Quantum free energy of scalar vibrations on the medial trellis lattice at T = 1/2

The infinite medial trellis lattice has sites A to E in each cell (r₁,r₂). The bonds are A–B, A–B(1,0), A–D(1,−1), A–E(0,−1), B–C, B–C(−1,0), C–D, C–E, D–E, D–E(−1,0) and their translates, where a bare letter means cell 0. Each site has one displacement u, with mass 1 and a pinning energy (1/2)u². Bonds have energy ½κ(u − u′)², with κ = 1 on every bond. With ħ and Boltzmann's constant 1, bound W, the excess of the quantum over the classical free energy per mode.

Bounds are rounded outwards (lower ones down, upper ones up), and the gaps between them come from the printed numbers.

W is the mean of g = T ln(sinh y/y), y = √x, over the eigenvalues x = ω² of D, the matrix of force constants. As a sum of T ln(1 + x/ν²) over Matsubara frequencies ν, g(x) has derivatives of alternating sign. The largest absolute row sum of D is 9, so x ≤ 9, and pinning gives x ≥ 1.

Summing the squares in a row of Dᵏ gives the diagonal of D²ᵏ.
At A and C, D²: 5² + 4×1² = 29; D⁴: 29² + 2×10² + 2×9² + 2² + 8×1² = 1215.
At B, D²: 5² + 4×1² = 29; D⁴: 29² + 4×10² + 2×2² + 8×1² = 1257; D⁶: 185² + 4×83² + 2×30² + 4×14² + 4×13² + 6×2² + 8×1² = 65073.
At D and E, D²: 5² + 4×1² = 29; D⁴: 29² + 4×9² + 8×1² = 1173; D⁶: 181² + 4×67² + 2×14² + 4×13² + 2×12² + 4×2² + 8×1² = 52097.

For k = 0, 1, …, the moments mₖ = ⟨xᵏ⟩ begin 1, 5, 29, 913/5, 6033/5, 8225, 286561/5, 2030501/5. The means of (9 − x)xᵏ begin 4, 16, 392/5, 2184/5, 13172/5, 83564/5. Those of (x − 1)xᵏ begin 4, 24, 768/5, 1024, 35092/5, 245436/5, and with both factors 12, 312/5, 1792/5, 10988/5.

A Gauss, Radau or Lobatto rule replaces the spectrum by a few weighted nodes with the same moments up to order K, fixing none, one or both ends of x's range as nodes. The others are the roots of a polynomial that is orthogonal under the weight which vanishes at those ends. The rule integrates a Hermite interpolant of g, whose remainder has one sign, so rules with a node at 1 give lower bounds and the others upper bounds.
K = 1: Lobatto gives (1/2) g(1) + (1/2) g(9) ≈ 0.040 + 0.301, so W ≥ 0.341.
   Gauss gives g(5), so W ≤ 0.364.
K = 2: Radau gives (1/5) g(1) + (4/5) g(6) ≈ 0.0161 + 0.3412, so W ≥ 0.3573.
   Radau gives (4/5) g(4) + (1/5) g(9) ≈ 0.2381 + 0.1206, so W ≤ 0.3587.
K = 3: Lobatto gives (1/7) g(1) + (100/133) g(26/5) + (2/19) g(9) ≈ 0.01153 + 0.28284 + 0.06346, so W ≥ 0.35783.
   Gauss, from the roots of 5x² − 47x + 90, gives 0.42583 g((47 − √409)/10) + 0.57417 g((47 + √409)/10) ≈ 0.08774 + 0.27023, so W ≤ 0.35797.
K = 4: Radau, from the roots of 15x² − 160x + 384, gives (19/239) g(1) + 0.456943 g((80 − 8√10)/15) + 0.463559 g((80 + 8√10)/15) ≈ 0.006417 + 0.125065 + 0.226443, so W ≥ 0.357925.
   Radau, from the roots of 45x² − 385x + 658, gives 0.3448462 g(2.360185) + 0.609807690 g(6.19537015) + (19/419) g(9) ≈ 0.0631697 + 0.2674284 + 0.0273382, so W ≤ 0.357937.

Gaps are relative to the last row's midpoint, W ≈ 0.358.
K | W ≥ | W ≤ | gap/W
5 | 0.3579291 | 0.3579304 | 0.00036%
6 | 0.35792982 | 0.35792996 | 3.9×10⁻⁵%
These rules and 20 exact moments took 0.05 s. The Wigner–Kirkwood series begins 5/12 − 29/360 + 913/28350 − 2011/126000 ≈ 0.3524. At K = 6, knowing only x ≤ 18 gives W ≤ 0.35793009, and having no ceiling W ≤ 0.35793036, which multiply the gap by 1.9 and 3.9. A floor of 0 in place of 1 gives W ≥ 0.35792975, which multiplies it by 1.5.

Doubling the mass of every C changes the moments to 1, 9/2, 489/20, 5853/40, 73857/80, …, and K = 6 then gives 0.32482144 ≤ W′ ≤ 0.32482159. The reduced isotopic partition-function ratio r per C has ln r = 5(W − W′)/T, so 0.3310823 ≤ ln r ≤ 0.3310852, where Bigeleisen and Mayer's first-order formula gives 0.417.